Weighted clusters for the transverse-field Ising antiferromagnet on the dice lattice with the diagonals of its squares, J = (1, 1, 1), h = 3

Spins 1/2 with Pauli matrices X, Y, Z sit on the infinite dice lattice with the diagonals of its squares. Its 2D cell has three sites (A, B1, B2), and B1(1,0) is B1 shifted by (1,0) cells. Each cell's twelve bonds form three symmetry classes:
class 1, J₁ = 1: A–B1, A–B1(1,0), A–B1(0,1), A–B2, A–B2(0,1), A–B2(−1,1) (making a connected net)
class 2, J₂ = 1: B1–B2, B1–B2(−1,0), B1–B2(−1,1) (diagonals, making a connected net)
class 3, J₃ = 1: A–A(1,0), A–A(0,1), A–A(1,−1) (diagonals, making a connected net)
H = Σ J ZᵢZⱼ − h Σ Xᵢ counts each bond once, with h = 3. Bound the ground-state energy per site, e.

Bounds are rounded outwards (lower ones down, upper ones up). Unless stated otherwise, gaps and percentages come from the printed numbers.

Let z₁, z₂, z₃ be the means of ⟨ZZ⟩ over each class and x(A), x(B) those of ⟨X⟩ over each letter's sites. Then e = 2z₁ + z₂ + z₃ − x(A) − 2x(B). A site's X term anticommutes with its half of its bonds, of norm 6 at an A site and 3 at a B site. Their squares add, so e ≥ −(1/3)√(3² + 6²) − (2/3)√(3² + 3²) ≥ −5.0645.

Any state bounds e from above. These repeat a unit along the given cell vectors, perhaps with commuting or disjoint gates on top, so that interval arithmetic can evaluate them on the infinite lattice.
optimized unit | repeated by | e ≤
three unentangled spins | (1,0) (0,1) | −3 + 10⁻⁶
three spins with 12 commuting gates exp(−iθSᶻSᶻ), one a bond, in local axes | (1,0) (0,1) | −3.2100
one 15-site cluster | (2,−3) (1,1) | −3.1515
one 12-site cluster joined by three 4-site gates | (2,0) (0,2) | −3.2015

For Anderson's cluster bound, spread one cell's total couplings, 6 for z₁, 3 for z₂, 3 for z₃, −3 for x(A) and −6 for x(B), over the matching terms in a cluster, to make an operator W. Averaged over its symmetry copies, ⟨W⟩ = 3e in the ground state, so e ≥ λ/3 for its lowest eigenvalue λ. The weights can be tuned, and other terms added with weights that cancel over equivalent places, since neither changes that average. These are five of 38 clusters tried with tuned weights, each the best trade-off of bound and simplicity in its size range, except III, picked as a weaker contrast:
I, A with five of its twelve neighbours: A, B1, A(−1,0), A(0,−1), B2, B2(−1,1)
II, B1 with its six neighbours and one further site: B1, A, A(−1,0), A(0,−1), B2(−1,0), B2, B2(−1,1), A(−1,−1)
III, a class-2 bond with two of its eight neighbours and four further sites: B1, B2, A(−1,0), A(1,−1), A(−2,0), A(2,−1), A(−2,1), A(2,−2)
IV, B1 with its six neighbours and three further sites: B1, A, A(−1,0), A(0,−1), B2, B2(−1,0), B2(−1,1), A(1,−1), A(−1,1), A(−1,−1)
V, A with its twelve neighbours: A, B1, B2, B1(1,0), B1(0,1), B2(0,1), B2(−1,1), A(1,0), A(−1,0), A(0,1), A(0,−1), A(1,−1), A(−1,1)

The table has certified lower bounds on e, with the number of free weights in brackets. The gap is from a row's best bound to the best trial state's energy, relative to that energy's magnitude, 3.2100.
cluster | sites | bonds by class | equal weights | tuned weights | added pair terms | added three-site terms | gap | seconds
I | 6 | 7+2+3 | −3.4517 | −3.3958 (6) | −3.3458 (14) | −3.3402 (46) | 4.1% | 0.3
II | 8 | 10+3+5 | −3.4104 | −3.3314 (12) | −3.2972 (37) | −3.2936 (160) | 2.6% | 7
III | 8 | 2+1+6 | −4.4148 | −4.1993 (2) | −4.1929 (4) | −4.1896 (6) | 31% | 0.3
IV | 10 | 12+3+9 | −3.3932 | −3.3089 (5) | −3.2938 (14) | −3.2923 (56) | 2.6% | 21
V | 13 | 18+6+12 | −3.3311 | −3.2877 (3) | −3.2866 (7) | not run | 2.4% | 7
On V, tuned weights close 36% of the gap from −3.3311 and added pair terms 0.91%. The 6 sites of I beat the 8 of III by 0.8494.

Number the sites of IV from 1 to 10. Each row's terms share its weight evenly.
for | terms | equal weight | mean in a ground state of that W | tuned weight
z₁ | 1–2, 1–3, 1–4 | 1.5 | −0.074 | 3.4
z₁ | 2–5, 2–7, 3–6, 3–7, 4–5, 4–6 | 3 | −0.081 | 2.4
z₁ | 5–8, 6–10, 7–9 | 1.5 | −0.192 | 0.2
z₂ | 1–5, 1–6, 1–7 | 3 | −0.326 | 3
z₃ | 2–3, 2–4, 3–4 | 1 | −0.125 | 1.8
z₃ | 2–8, 2–9, 3–9, 3–10, 4–8, 4–10 | 2 | −0.185 | 1.2
x(A) | 2, 3, 4 | −1.5 | 0.909 | −2.9
x(A) | 8, 9, 10 | −1.5 | 0.924 | −0.1
x(B) | 1 | −1.5 | 0.827 | −4.7
x(B) | 5, 6, 7 | −4.5 | 0.906 | −1.3
Equal weights let z₁ be −0.192 on 5–8 but −0.074 on the equivalent 1–2. Tuning gives these two terms the weights 0.067 and 1.1, and both means become −0.098 in a mixture of the tuned W's lowest states. With these rounded weights, interval Cholesky factorization proves W ≥ −9.9286, so e ≥ −3.3096. The table's −3.3089 comes from a separate certificate, with the weights tuned to seven decimals.

That optimum still tells apart operators that the lattice makes equivalent. Added terms equalize the sets (a) and (b) in turn, each the best of up to four tried, using two of the nine further free weights.
set | added terms | mean just before its turn | weight
(a) | Y₁Y₈, Y₁Y₉, Y₁Y₁₀ | −0.009 | 1.04
(a) | Y₂Y₆, Y₃Y₅, Y₄Y₇ | −0.101 | −1.04
(b) | Z₁Z₈, Z₁Z₉, Z₁Z₁₀ | 0.123 | 0.8
(b) | Z₂Z₆, Z₃Z₅, Z₄Z₇ | 0.060 | −0.8
The ten earlier weights are now 3.39, 2.15, 0.46, 3, 1.57, 1.43, −2.86, −0.14, −5.11, −0.89. With this rounding, W ≥ −9.8860, so e ≥ −3.2954, a gain of 0.0142. With unrounded weights, the two steps bring 42% and 58% of the gain. The table's −3.2938 comes from a separate certificate, with all 14 free weights tuned to seven decimals.

The best lower bound is the table's entry for V with added pair terms, whose certificate isn't printed. So −3.2866 ≤ e ≤ −3.2100, which is 0.2100 to 0.2866 below the unentangled state's −3.
uncertified mean | optimum of cluster V | best trial state | difference × coefficient in e
z₁ | −0.0747 | −0.0748 | −0.0002
z₂ | −0.2269 | −0.1168 | 0.1101
z₃ | −0.1415 | −0.0781 | 0.0634
x(A) | 0.9128 | 0.9433 | −0.0305
x(B) | 0.9279 | 0.9611 | −0.0664
The last column adds up to 0.0764, which differs from cluster V's gap of 0.0766 owing to rounding.

Retuning cluster IV, without added terms, at other values of h gives these bounds, beside some of its uncertified means:
h | e ≥ | x(A) | x(B)
0 | −1.3334 | 0.00 | 0.00
1 | −1.7008 | 0.67 | 0.51
2 | −2.4276 | 0.85 | 0.82
4 | −4.2439 | 0.95 | 0.95
5 | −5.2026 | 0.96 | 0.97
7 | −7.1524 | 0.98 | 0.98
Used as a trial state at another h, the original ground state has energy e + (−(1/3)x(A) − (2/3)x(B))(h − 3), which can't be below that row's bound. Since e ≤ −3.2100, h = 7 gives (1/3)x(A) + (2/3)x(B) ≤ (−7.1524 + 3.2100)/(−4) ≤ 0.986 and h = 2 gives (1/3)x(A) + (2/3)x(B) ≥ (−2.4276 + 3.2100)/1 ≥ 0.782.